BHe⁶⁺ at a bond length of 0.5: bounding the mean distance from the nucleus of charge 2 from both sides by a moment bootstrap

An electron moves around two fixed nuclei on the z axis: A, of charge 5, at z = −0.25, and B, of charge 2, at z = 0.25. The boron nucleus is A, not B. The electron's distances are a from A and b from B. E is the ground-state energy. In atomic units, without the constant Coulomb energy between A and B,
  H = −∇²/2 + V, with V = −5/a − 2/b.
Take it as known from a trial state that E ≤ −16.6163. The trial state's other means are not bounds, however. The task is to bound the mean distance from the nucleus of charge 2 in the exact state, without a basis set.

Use the prolate spheroidal coordinates λ = 2(a + b) and μ = 2(a − b), and let p = λ² − μ², so that λ ≥ 1, −1 ≤ μ ≤ 1 and V = 12μ/p − 28λ/p. The lowest state is unique and has no nodes, so it is a function of λ and μ. With Δ = ∇²,
  |∇λ|² = 16(λ² − 1)/p, |∇μ|² = 16(1 − μ²)/p, ∇λ·∇μ = 0, Δλ = 32λ/p, Δμ = −32μ/p.
The quantity to bound is the mean of O = λ/4 − μ/4. In the trial state, which comes from a large variational calculation, this mean is about 0.535 (computed).

Let ψ be the lowest state, ⟨X⟩ the mean of X with weight |ψ|², and g = ∇ ln ψ. For any function f, ⟨f(H − E)⟩ = 0, which after integrating by parts reads
  ⟨f|g|²/2 + f(V − E) − Δf/4⟩ = 0.
For any vector field Y, integrating by parts gives
  ⟨Y·g + div Y/2⟩ = 0,
where div(h∇v) = ∇h·∇v + hΔv. Here Y and ∇f must stay bounded near the charges, have no jumps, and grow at most like a power, so that no boundary term is left. The bootstrap keeps a few of these identities, forgets that they come from a wave function, and allows any probability distribution of the configuration and of g that satisfies them. The bound is the most extreme mean of any allowed distribution. An identity that this distribution already satisfies can't improve it alone. One that it violates may not either, if other distributions tie with it. To prove a bound, add the identities with multipliers, so that f and Y become sums. Completing the square in g gives
  ⟨f(V − E) − Δf/4 + div Y/2 − |Y|²/(2f)⟩ ≤ 0, provided that f ≥ 0.
As f ≥ 0, this stays true with E raised to −16.6163. Call the function in these brackets U. Then if O + U ≥ C everywhere, ⟨O⟩ ≥ C, and if O − U ≤ C everywhere, ⟨O⟩ ≤ C. “Proved” means that this was verified rigorously for all configurations by Bernstein subdivision. Proved bounds are rounded outwards. Limits are for ε → 0⁺, and a vanishing probability can still add to a mean that is large there. The distributions are rounded, so they meet even the kept identities only to within about 3% of their terms.

Each round scans a list of 26 simple identities for single additions, taking each f with its matching Y. It also looks for groups, by adding all the identities up to some degree and, if they gain, dropping the least useful in turn. It sets aside additions that gain too little, are numerically doubtful, or would bring more than 6 new identities or 14 in all. Of the rest it keeps the one with the largest estimate of ln(old gap/new gap)/(n + 1), even if another has a better bound. Here n is the number of identities added, and the gap is to the trial state's mean of O. Any other additions shown are picked afterwards, and only if their bounds are worse and don't nearly tie. The tests on the distributions also come afterwards, and play no part in the choice.

First the lower bound. Start with (1) and (2):
  (1) f = 1: ⟨|g|²⟩/2 + 12⟨μ/p⟩ − 28⟨λ/p⟩ − E = 0.
  (2) Y = ∇λ: ⟨∇λ·g⟩ + 16⟨λ/p⟩ = 0.
With f = 0.0028 and Y = 0.007∇λ, ⟨O⟩ ≥ 0.08 is proved.
The allowed distribution with the smallest ⟨O⟩ is about this one (computed), which no wave function has:
  probability 1 at λ = 1.36, μ = 1 (on the axis, 0.090 from B), with g = −2.5∇λ
  probability 1.8ε at λ = 1, μ = ε − 1 (at A), with g = −2.5∇λ

Round 1. Some of the candidate identities, tested on this distribution with E = −16.6163:
  (3) Y = ∇μ: ⟨∇μ·g⟩ − 16⟨μ/p⟩ = 0.
    Here the left side is 0 − 4.43 ≈ −4.43.
  (4) f = λ: ⟨λ|g|²⟩/2 − 8⟨λ/p⟩ − 28⟨λ²/p⟩ + 12⟨λμ/p⟩ − E⟨λ⟩ = 0.
    Here the left side is 68.0 − 20.0 − 86.2 + 8.4 + 22.6 ≈ −7.2.
  (5) Y = λ∇λ: ⟨λ∇λ·g⟩ + 24⟨λ²/p⟩ − 8⟨1/p⟩ = 0.
    Here the left side is −54.4 + 73.8 − 16.6 ≈ 2.8.
  (6) Y = μ∇μ: ⟨μ∇μ·g⟩ + 8⟨1/p⟩ − 24⟨μ²/p⟩ = 0.
    Here the left side is 0 + 16.6 − 49.8 ≈ −33.2.
  (7) f = μ: ⟨μ|g|²⟩/2 + 8⟨μ/p⟩ − 28⟨λμ/p⟩ + 12⟨μ²/p⟩ − E⟨μ⟩ = 0.
    Here the left side is 50.0 + 2.2 − 19.6 + 24.9 + 16.6 ≈ 74.1.
  (8) Y = μ∇λ: ⟨μ∇λ·g⟩ + 16⟨λμ/p⟩ = 0.
    Here the left side is −40.0 + 11.2 ≈ −28.8.
Adding identities to those kept so far would give (computed):
  (3): no gain (meaning under about 1% of what is left to gain)
  (4) and (5): no gain
  (6): ⟨O⟩ ≥ 0.35
  (7) and (8): ⟨O⟩ ≥ 0.26
Keep (6). With f = 0.038 and Y = 0.06∇λ − 0.04μ∇μ, ⟨O⟩ ≥ 0.349 is proved.
The allowed distribution with the smallest ⟨O⟩ is about this one (computed), which no wave function has:
  probability 0.67 at λ = 1.84, μ = 0.61 (0.31 from B), with g = −1.58∇λ + 0.642∇μ
  probability 0.33 at λ = 1.08, μ = −0.74 (0.085 from A), with g = −1.58∇λ − 0.779∇μ

Round 2. Some of the candidate identities, tested on this distribution with E = −16.6163:
  (8) as above.
    Here the left side is −6.52 − 2.83 ≈ −9.35.
  (3) as above.
    Here the left side is −1.57 + 4.14 ≈ 2.57.
  (4) as above.
    Here the left side is 23.5 − 7.9 − 38.5 − 2.1 + 26.4 ≈ 1.4.
  (5) as above.
    Here the left side is −27.1 + 33.0 − 6.0 ≈ −0.1.
  (9) Y = λ∇μ: ⟨λ∇μ·g⟩ − 16⟨λμ/p⟩ = 0.
    Here the left side is −0.61 + 2.83 ≈ 2.22.
  (7) as above.
    Here the left side is 4.56 − 2.07 + 4.95 + 4.50 + 2.73 ≈ 14.67.
Adding identities to those kept so far would give (computed):
  (8): ⟨O⟩ ≥ 0.390
  (3): ⟨O⟩ ≥ 0.369
  (4), (5), (8) and (9): ⟨O⟩ ≥ 0.459
  (7) and (8): ⟨O⟩ ≥ 0.408
  (4) and (5): ⟨O⟩ ≥ 0.361
Keep (4), (5), (8) and (9). Leaving one of them out would give, for example (computed):
  (4), (5) and (8) alone: ⟨O⟩ ≥ 0.419
  (4), (8) and (9) alone: ⟨O⟩ ≥ 0.420
With f = 0.046 + 0.0083λ and Y = (0.056 + 0.02λ − 0.016μ)∇λ + (0.02λ − 0.032μ)∇μ, ⟨O⟩ ≥ 0.455 is proved.
The allowed distribution with the smallest ⟨O⟩ is about this one (computed), which no wave function has:
  probability 0.66 at λ = 1.26, μ = −0.64 (0.16 from A), with g = −1.62∇λ − 0.809∇μ
  probability 0.23 at λ = 1.56, μ = 0.84 (0.18 from B), with g = −1.25∇λ − 0.073∇μ
  probability 0.11 at λ = 2.1, μ = −1 (on the axis, 0.28 from A), with g = −1.8∇λ − 1.17∇μ
  probability 0.079ε at λ = 1/ε + 1, μ = 0 (far away, in the midplane), with g = −2.41∇λ − 2.41∇μ

Round 3. Some of the candidate identities, tested on this distribution with E = −16.6163:
  (3) as above.
    Here the left side is −4.33 + 4.46 ≈ 0.13.
  (10) f = λ²: ⟨λ²|g|²⟩/2 + 8⟨1/p⟩ − 24⟨λ²/p⟩ − 28⟨λ³/p⟩ + 12⟨λ²μ/p⟩ − E⟨λ²⟩ = 0.
    Here the left side tends to +∞.
  (7) as above.
    Here the left side is −6.38 − 2.23 + 9.66 + 4.27 − 5.64 ≈ −0.32.
  (11) Y = μ²∇μ: ⟨μ²∇μ·g⟩ + 16⟨μ/p⟩ − 32⟨μ³/p⟩ = 0.
    Here the left side is −1.79 − 4.46 + 3.21 ≈ −3.04.
  (12) Y = λ²∇λ: ⟨λ²∇λ·g⟩ + 32⟨λ³/p⟩ − 16⟨λ/p⟩ = 0.
    Here the left side tends to −∞.
Adding identities to those kept so far would give (computed):
  (7): ⟨O⟩ ≥ 0.460
  (3), (10) and (11): ⟨O⟩ ≥ 0.512
  (10) and (12): ⟨O⟩ ≥ 0.467
  (3): no gain
Keep (3), (10) and (11). Leaving one of them out would give, for example (computed):
  (3) and (10) alone: ⟨O⟩ ≥ 0.481
  (3) and (11) alone: ⟨O⟩ ≥ 0.480
With f = 0.2183 − 0.0425λ + 0.0024λ² and Y = (0.25 − 0.03λ − 0.011μ)∇λ + (0.18 − 0.04λ − 0.0759μ − 0.02μ²)∇μ, ⟨O⟩ ≥ 0.51 is proved.
The allowed distribution with the smallest ⟨O⟩ is about this one (computed), which no wave function has:
  probability 0.58 at λ = 1.3, μ = −0.45 (0.21 from A), with g = −1.29∇λ − 0.946∇μ
  probability 0.22 at λ = 2.6, μ = −1 (on the axis, 0.40 from A), with g = −1.48∇λ − 1.06∇μ
  probability 0.16 at λ = 1.73, μ = 0.77 (0.24 from B), with g = −1.25∇λ − 0.27∇μ
  probability 0.04 at λ = 1.13, μ = −1 (on the axis, 0.033 from A), with g = −1.31∇λ − 1.1∇μ

Round 4. Some of the candidate identities, tested on this distribution with E = −16.6163:
  (13) f = μ³: ⟨μ³|g|²⟩/2 − 24⟨μ/p⟩ + 48⟨μ³/p⟩ − 28⟨λμ³/p⟩ + 12⟨μ⁴/p⟩ − E⟨μ³⟩ = 0.
    Here the left side is −4.17 + 7.36 − 9.01 + 7.17 + 2.66 − 3.98 ≈ 0.03.
  (14) Y = μ³∇λ: ⟨μ³∇λ·g⟩ + 16⟨λμ³/p⟩ = 0.
    Here the left side is 5.34 − 4.10 ≈ 1.24.
  (7) as above.
    Here the left side is −5.7 − 2.5 + 11.3 + 3.6 − 6.6 ≈ 0.1.
  (15) Y = λ²∇μ: ⟨λ²∇μ·g⟩ − 16⟨λ²μ/p⟩ = 0.
    Here the left side is −8.31 + 9.37 ≈ 1.06.
Adding identities to those kept so far would give (computed):
  (13) and (14): ⟨O⟩ ≥ 0.5221
  (7): ⟨O⟩ ≥ 0.5122
  (15): ⟨O⟩ ≥ 0.5165
Keep (13) and (14). Leaving one of them out would give, for example (computed):
  (13) alone: no gain
  (14) alone: ⟨O⟩ ≥ 0.5149
With f = 0.36395 − 0.0472λ + 0.0034λ² + 0.008μ³ and Y = (0.434 − 0.026λ − 0.012μ + 0.014μ³)∇λ + (0.32 − 0.046λ − 0.1298μ − 0.037μ²)∇μ, ⟨O⟩ ≥ 0.5215 is proved.

Now the upper bound. Start with (1) and (2).
No bound is found with these alone, so the search first adds (4) and (6).
With f = 0.0151λ − 0.00004 and Y = 0.03∇λ − 0.04μ∇μ, ⟨O⟩ ≤ 0.74 is proved.

Round 1. Adding identities to those kept so far would give (computed):
  (8): ⟨O⟩ ≤ 0.730
  (7) and (8): ⟨O⟩ ≤ 0.706
  (5), (7), (8) and (9): ⟨O⟩ ≤ 0.562
Keep (5), (7), (8) and (9). Leaving one of them out would give, for example (computed):
  (5), (7) and (8) alone: ⟨O⟩ ≤ 0.671
  (7), (8) and (9) alone: ⟨O⟩ ≤ 0.616
With f = 0.03 + 0.03362λ − 0.055μ and Y = (0.065 + 0.036λ − 0.066μ)∇λ + (0.047λ − 0.0723μ)∇μ, ⟨O⟩ ≤ 0.564 is proved.
The allowed distribution with the largest ⟨O⟩ is about this one (computed), which no wave function has:
  probability 0.802 at λ = 1.44, μ = −0.68 (0.19 from A), with g = −1.4∇λ − 1.01∇μ
  probability 0.098 at λ = 1.24, μ = 0.88 (0.090 from B), with g = −2.21∇λ + 0.23∇μ
  probability 0.095 at λ = 1.4, μ = −0.7 (0.18 from A), with g = −1.4∇λ − 1.01∇μ
  probability 0.005 at λ = 1.1, μ = −1 (on the axis, 0.025 from A), with g = −1.4∇λ − 1.02∇μ
  probability 0.31ε at λ = 1/ε + 1, μ = 1 (far away, on the axis, on the side of B), with g = −1.07∇λ − 1.4∇μ

Round 2. Some of the candidate identities, tested on this distribution with E = −16.6163:
  (16) Y = λμ²∇λ: ⟨λμ²∇λ·g⟩ + 24⟨λ²μ²/p⟩ − 8⟨μ²/p⟩ = 0.
    Here the left side is −16.7 + 17.3 − 3.1 ≈ −2.5.
  (17) Y = μ²∇λ: ⟨μ²∇λ·g⟩ + 16⟨λμ²/p⟩ = 0.
    Here the left side is −8.22 + 8.40 ≈ 0.18.
  (11) as above.
    Here the left side is −2.18 − 4.71 + 3.68 ≈ −3.21.
  (18) Y = λμ∇μ: ⟨λμ∇μ·g⟩ + 8⟨λ/p⟩ − 24⟨λμ²/p⟩ = 0.
    Here the left side is 4.9 + 7.9 − 12.6 ≈ 0.2.
  (3) as above.
    Here the left side is −4.75 + 4.71 ≈ −0.04.
Adding identities to those kept so far would give (computed):
  (16): no gain
  (17): no gain
  (11): ⟨O⟩ ≤ 0.5524
  (18): ⟨O⟩ ≤ 0.5601
  (3): ⟨O⟩ ≤ 0.5617
Keep (11). With f = 0.0129 + 0.03763λ − 0.035μ and Y = (0.0419 + 0.042λ − 0.04μ)∇λ + (0.046λ − 0.0512μ − 0.005μ²)∇μ, ⟨O⟩ ≤ 0.5533 is proved.
The allowed distribution with the largest ⟨O⟩ is about this one (computed), which no wave function has:
  probability 0.756 at λ = 1.4, μ = −0.43 (0.24 from A), with g = −1.46∇λ − 1.06∇μ
  probability 0.22 at λ = 1.42, μ = −1 (on the axis, 0.11 from A), with g = −1.4∇λ − 1.1∇μ
  probability 0.024 at λ = 1.24, μ = 0.97 (0.068 from B), with g = −2.15∇λ − 0.1∇μ
  probability 0.29ε at λ = 1/ε + 1, μ = 0 (far away, in the midplane), with g = −1.12∇λ − 1.22∇μ

Round 3. Some of the candidate identities, tested on this distribution with E = −16.6163:
  (19) Y = λμ∇λ: ⟨λμ∇λ·g⟩ + 24⟨λ²μ/p⟩ − 8⟨μ/p⟩ = 0.
    Here the left side is 11.9 − 17.6 + 2.9 ≈ −2.8.
  (10) as above.
    Here the left side tends to +∞.
  (12) as above.
    Here the left side tends to −∞.
  (3) as above.
    Here the left side is −5.89 + 5.77 ≈ −0.12.
  (15) as above.
    Here the left side is −11.5 + 11.8 ≈ 0.3.
  (17) as above.
    Here the left side is −7.39 + 7.43 ≈ 0.04.
Adding identities to those kept so far would give (computed):
  (19): no gain
  (10) and (12): ⟨O⟩ ≤ 0.5447
  (3): ⟨O⟩ ≤ 0.5517
  (15): no gain
  (17): no gain
Keep (10) and (12). With f = 0.0162 + 0.0367λ − 0.0435μ + 0.0003λ² and Y = (0.04344 + 0.044λ − 0.05μ − 0.00005λ²)∇λ + (0.045λ − 0.0597μ − 0.0034μ²)∇μ, ⟨O⟩ ≤ 0.5452 is proved.
The allowed distribution with the largest ⟨O⟩ is about this one (computed), which no wave function has:
  probability 0.558 at λ = 1.29, μ = −0.42 (0.22 from A), with g = −1.47∇λ − ∇μ
  probability 0.32 at λ = 2.43, μ = −0.66 (0.44 from A), with g = −1.35∇λ − 1.08∇μ
  probability 0.069 at λ = 1.16, μ = −1 (on the axis, 0.040 from A), with g = −1.41∇λ − 1.06∇μ
  probability 0.031 at λ = 1.2, μ = 0.89 (0.078 from B), with g = −2.35∇λ + 0.083∇μ
  probability 0.022 at λ = 2.5, μ = −1 (on the axis, 0.38 from A), with g = −1.32∇λ − 1.1∇μ

Round 4. Some of the candidate identities, tested on this distribution with E = −16.6163:
  (20) Y = λμ²∇μ: ⟨λμ²∇μ·g⟩ + 16⟨λμ/p⟩ − 32⟨λμ³/p⟩ = 0.
    Here the left side is −1.72 − 7.81 + 8.91 ≈ −0.62.
  (3) as above.
    Here the left side is −5.50 + 5.72 ≈ 0.22.
  (16) as above.
    Here the left side is −11.6 + 14.6 − 2.7 ≈ 0.3.
  (21) f = μ²: ⟨μ²|g|²⟩/2 − 8⟨1/p⟩ + 24⟨μ²/p⟩ − 28⟨λμ²/p⟩ + 12⟨μ³/p⟩ − E⟨μ²⟩ = 0.
    Here the left side is 5.3 − 5.5 + 8.0 − 12.2 − 2.6 + 5.9 ≈ −1.1.
  (17) as above.
    Here the left side is −6.38 + 6.96 ≈ 0.58.
Adding identities to those kept so far would give (computed):
  (20): ⟨O⟩ ≤ 0.5443
  (3): ⟨O⟩ ≤ 0.5424
  (16): no gain
  (17) and (21): ⟨O⟩ ≤ 0.5440
Keep (3). With f = 0.0355 + 0.0269λ − 0.0436μ + 0.0012λ² and Y = (0.0649 + 0.0325λ − 0.048μ + 0.0009λ²)∇λ + (0.023 + 0.034λ − 0.0616μ − 0.004μ²)∇μ, ⟨O⟩ ≤ 0.5427 is proved.

Together, 0.5215 ≤ ⟨O⟩ ≤ 0.5427.